The first gap of a non-separable three-dimensional optical lattice, without searching the zone

An atom in the infinite continuum has H = −(∂x² + ∂y² + ∂z²) + V, of period 2π in each coordinate, with

V = −1.5 C₁ − 2.5 C₂ − 2.5 C₃ + C₄ + 0.8 C₅ − 0.6 C₆ + 0.8 C₇
C₁ = cos x
C₂ = cos y
C₃ = cos z
C₄ = cos x cos z
C₅ = cos 2y
C₆ = cos x cos 2y
C₇ = cos x cos y cos z

All quantities are dimensionless, and Eₙ(k) is the nth Bloch level. Bound Δ = min E₂(k) − max E₁(k).

Bounds are rounded outwards (lower ones down, upper ones up). Percentages and bounds on Δ come from the printed numbers.

First compare with separable potentials. For factors in [−1, 1], a product falls short of 1 by at most the sum of their shortfalls, and is at most the mean of their squares. Both bounds are exact at the origin:

−1 + cos x + cos z ≤ C₄ ≤ 1/2 + (1/4) cos 2x + (1/4) cos 2z
−1 + cos x + cos 2y ≤ C₆ ≤ 1/2 + (1/4) cos 2x + (1/4) cos 4y
−2 + cos x + cos y + cos z ≤ C₇ ≤ 1/2 + (1/6) cos 2x + (1/6) cos 2y + (1/6) cos 2z
V ≥ V₋ = −2.9 + 0.3 cos x − 0.15 cos 2x − 1.7 cos y + 0.8 cos 2y − 0.15 cos 4y − 0.7 cos z
V ≤ V₊ = 1.5 − 2.1 cos x + (23/60) cos 2x − 2.5 cos y + (1/3) cos 2y − 2.5 cos z + (23/60) cos 2z

Their bands are sums of one-dimensional bands, whose edges are periodic or antiperiodic levels. Leaving out the constants:

axis | V₋: band 1 starts above | V₋: band 2 starts above | V₊: band 1 ends below
x | −0.051 | 0.395 | −1.026
y | −0.696 | 0.291 | −1.333
z | −0.208 | 0.527 | −1.318

So E₁ ≤ 1.5 − 1.026 − 1.333 − 1.318 = −2.177 and, exciting along x, E₂ ≥ −2.9 + 0.395 − 0.696 − 0.208 = −3.409. These bounds overlap, so they don't decide whether there is a gap.

Next put walls at x, y, z = ±π. Every Bloch state is allowed by free (Neumann) walls, and every state within hard (Dirichlet) walls obeys any Bloch condition. So at all k, E₂ is at least the second free level N₂, and E₁ at most the first hard level D₁. The box's states separate by parity. Term by term V ≥ −(1.5×1 + 2.5×1 + 2.5×1 + 1×1 + 0.8×1 + 0.6×1 + 0.8×1) = −9.7, and subdividing the cell proves V ≥ v = −4.51.

The factor cosⁿ(x/2) vanishes on the walls, and has ⟨−∂x²⟩ = n²/(8n − 4) and ⟨cos hx⟩ = n!²/[(n − h)!(n + h)!]. The product with n = 1, 2 and 3 has kinetic energy 1/4 + 1/3 + 9/20, and ⟨C₁⟩ = 1/2, ⟨C₂⟩ = 2/3, ⟨C₃⟩ = 3/4, ⟨C₄⟩ = 3/8, ⟨C₅⟩ = 1/6, ⟨C₆⟩ = 1/12 and ⟨C₇⟩ = 1/4. So D₁ ≤ −2.600.

N₂ is the least of the second all-even free level and the other parities' lowest ones.

In large bases of sines and cosines, Ritz's method and a Schur complement, with V ≥ −4.51 on the omitted functions, give:

walls | first function | its energy | lowest level | second level
free | 1 | 0 | [−2.790, −2.789] | [−1.663, −1.662]
free | sin(z/2) | 1.5 | [−1.434, −1.433] | –
free | sin(y/2) | 1.5 | [−1.385, −1.384] | –
free | sin(x/2) | 1 | [−2.24950, −2.24949] | –
free | sin(y/2) sin(z/2) | 3 | [0.195, 0.196] | –
free | sin(x/2) sin(z/2) | 2.75 | [−0.184, −0.183] | –
free | sin(x/2) sin(y/2) | 2.5 | [−0.937, −0.936] | –
free | sin(x/2) sin(y/2) sin(z/2) | 4.15 | [1.148, 1.149] | –
hard | cos(x/2) cos(y/2) cos(z/2) | −2.15 | [−2.67421, −2.67420] | –

So N₂ ≥ −2.24950, from the sin(x/2) level, D₁ ≤ −2.67420, and Δ ≥ 0.42470. Conversely, E₂ ≤ −2.24949 at k = (1/2, 0, 0) and E₁ ≥ −2.67421 at (1/2, 1/2, 1/2), so Δ ≤ 0.42472. Reflected in the walls, a box's states are Bloch states, and here the walls lose nothing within the precision. Smaller bases, with at least one function for each level, fall short of that upper bound on Δ as follows.

kinetic energy up to | free functions | N₂ ≥ | D₁ ≤ | Δ ≥ | relative shortfall | time
1 | 11 | −4.71 | −2.14 | −2.57 | 705% | 42 ms
2.5 | 35 | −3.02 | −2.14 | −0.88 | 307% | 0.1 s
5 | 78 | −2.46 | −2.66 | 0.20 | 53% | 35 ms
10 | 184 | −2.2546 | −2.6735 | 0.4189 | 1.4% | 43 ms
20 | 471 | −2.24951 | −2.67419 | 0.42468 | 0.0094% | 75 ms

Moving one pair of walls to 0 and 2π gives N₂ ≥ −2.695 and D₁ ≤ −2.243 for x; N₂ ≥ −2.784 and D₁ ≤ −1.25 for y; N₂ ≥ −2.779 and D₁ ≤ −1.415 for z. Each of these fails to separate the bands.